Testing a local energy checked on a grid for a rounded linear potential in three dimensions

(a) A particle in three dimensions has H = −∇² + V with V = √(1 + r²) (ħ²/2m = 1). E₀ is its lowest energy. The ground state has no node, so work among radial states. Here ∇²ψ = ψ″ + 2ψ′/r, with weight r². Put y = 1/√(1 + r²) ∈ (0, 1], so that y′ = −ry³, r² = 1/y² − 1 and V = 1/y. Let C be the least value of Hξ/ξ at y = 1/3, 2/3 and 1, where ξ > 0 has −ξ′/ξ = ry. Prove or refute the claim E₀ ≥ C.
(b) A particle in three dimensions has H = −∇² + V with V = √(1 + r²) (ħ²/2m = 1). E₀ is its lowest energy with angular momentum ℓ = 1. Writing ψ = rYf(r), with Y a spherical harmonic, makes f a radial function in 5 dimensions, with ∇²f = f″ + 4f′/r and weight r⁴. Put y = 1/√(1 + r²) ∈ (0, 1], so that y′ = −ry³, r² = 1/y² − 1 and V = 1/y. Let C be the least value of Hξ/ξ at y = 1/3, 2/3 and 1, where ξ > 0 stands for f and has −ξ′/ξ = ry. Prove or refute the claim E₀ ≥ C.

Bounds are rounded outwards (lower ones down, upper ones up), and in the proof C is rounded towards E₀. Gaps and percentages come from the rounded numbers as printed.

(a) The local energy is 1/y + (2y + y³) − (1 − y²) = 1/y − 1 + 2y + y² + y³, with the values
  y = 1/3: 3 − 1 + 2/3 + 1/9 + 1/27 = 76/27
  y = 2/3: 3/2 − 1 + 4/3 + 4/9 + 8/27 = 139/54
  y = 1: 1 − 1 + 2 + 1 + 1 = 4
so C = 139/54 < 2.575. But at y = 1/2 it is 2 − 1 + 1 + 1/4 + 1/8 = 19/8, which is lower, so Barta's inequality with ξ does not give C.

For real W(r), integrating ‖ψ′ + Wψ‖² by parts gives H = A†A + U, with A = d/dr + W and U = V + div W − W², where div W = W′ + 2W/r. As A†A ≥ 0, E₀ ≥ inf U, and a number lies under U if the difference can be written with no negative term. With W = r(ay + by² + ky³), U = 1/y − a² + (2a − 2ab)y + (a² − 2ak − b² + b)y² + (2ab − 2bk + a)y³ + (2ak + b² − k² + 2b)y⁴ + (2bk + 3k)y⁵ + k²y⁶, and inf U is largest near a = 2.05, b = −2.93 and k = 1.53. For W = r(2y − 23y²/8 + 13y³/8),
  div W = 4y − 23y²/8 + 2y³ − 23y⁴/4 + 39y⁵/8 and W² = 4 − 23y/2 + 689y²/64 + 69y³/32 − 97y⁴/8 + 299y⁵/32 − 169y⁶/64
  U = 1/y − 4 + 31y/2 − 873y²/64 − 5y³/32 + 51y⁴/8 − 143y⁵/32 + 169y⁶/64
  y(U − 669/256) = 1 − 1693y/256 + 31y²/2 − 873y³/64 − 5y⁴/32 + 51y⁵/8 − 143y⁶/32 + 169y⁷/64 = (y − 1/2)²[y(y − 2/3)²(3817/768 + 325y/192 + 169y²/64) + (17387/1728)(y − 5/8)² + (14603/221184 − 173y/3072)] + (261/8192)(y − 1/6)² ≥ 0
so E₀ ≥ 669/256 > 2.613. That exceeds C, so the claim is true here.

Upper bound. The mean energy of any trial state is at least E₀. Take ψ = φ = y³, so that ψ′/φ = −3ry². Averaging over the normalized φ², ⟨yⁿ⁺²⟩/⟨yⁿ⟩ = (n + 3)/(n + 6) and ⟨y⟩ = 32/(15π) (a ratio of beta functions), so ⟨1/y⟩ = 16/(3π), ⟨y²⟩ = 1/2 and ⟨y⁴⟩ = 5/16. Then
  kinetic = ⟨9y² − 9y⁴⟩ = 9/2 − 45/16 = 27/16
  potential = ⟨1/y⟩ = 16/(3π)
and E₀ ≤ 27/16 + 16/(3π) < 3.386.

So 2.613 ≤ E₀ ≤ 3.386, a gap of 47% of the zero-point energy (1.66). Numerically (uncertified) E₀ ≈ 2.6640. On the same scale the lower bound misses it by 3.1%, and the upper by 43%. C ≈ 2.5741 lies below the numerical E₀ by 5.4% of that scale.

(b) The local energy is 1/y + (4y + y³) − (1 − y²) = 1/y − 1 + 4y + y² + y³, with the values
  y = 1/3: 3 − 1 + 4/3 + 1/9 + 1/27 = 94/27
  y = 2/3: 3/2 − 1 + 8/3 + 4/9 + 8/27 = 211/54
  y = 1: 1 − 1 + 4 + 1 + 1 = 6
so C = 94/27 < 3.482. But at y = 1/2 it is 2 − 1 + 2 + 1/4 + 1/8 = 27/8, which is lower, so Barta's inequality with ξ does not give C.

For real W(r), integrating ‖f′ + Wf‖² by parts gives H = A†A + U, with A = d/dr + W and U = V + div W − W², where div W = W′ + 4W/r. With W = r(ay + by² + ky³), U = 1/y − a² + (4a − 2ab)y + (a² − 2ak − b² + 3b)y² + (2ab − 2bk + a + 2k)y³ + (2ak + b² − k² + 2b)y⁴ + (2bk + 3k)y⁵ + k²y⁶, and inf U is largest near a = 2.32, b = −4.19 and k = 2.82. For W = r(23y/10 − 41y²/10 + 27y³/10),
  div W = 46y/5 − 123y²/10 + 77y³/10 − 41y⁴/5 + 81y⁵/10 and W² = 529/100 − 943y/50 + 1197y²/50 − 82y³/25 − 1097y⁴/50 + 1107y⁵/50 − 729y⁶/100
  U = 1/y − 529/100 + 1403y/50 − 906y²/25 + 549y³/50 + 687y⁴/50 − 351y⁵/25 + 729y⁶/100
  y(U − 71/20) = 1 − 221y/25 + 1403y²/50 − 906y³/25 + 549y⁴/50 + 687y⁵/50 − 351y⁶/25 + 729y⁷/100 = (y − 1/3)²[(y − 2/3)²(701/50 + 429y/100 + 27y²/50 + 729y³/100) + 8(y − 551/960)² + 1189/38400] + (41/3600)(1 − y)² ≥ 0
so E₀ ≥ 71/20 = 3.55. That exceeds C, so the claim is true here.

Upper bound. Take f = φ = y⁴, so that f′/φ = −4ry². Averaging over the normalized φ², ⟨yⁿ⁺²⟩/⟨yⁿ⟩ = (n + 3)/(n + 8) and ⟨y⟩ = 64/(35π) (a ratio of beta functions), so ⟨1/y⟩ = 32/(5π), ⟨y²⟩ = 3/8 and ⟨y⁴⟩ = 3/16. Then
  kinetic = ⟨16y² − 16y⁴⟩ = 6 − 3 = 3
  potential = ⟨1/y⟩ = 32/(5π)
and E₀ ≤ 3 + 32/(5π) < 5.038.

So 3.550 ≤ E₀ ≤ 5.038, a gap of 57% of the height above the bottom of the well (2.59). Numerically (uncertified) E₀ ≈ 3.5929. On the same scale the lower bound misses it by 1.7%, and the upper by 56%. C ≈ 3.4815 lies below the numerical E₀ by 4.3% of that scale.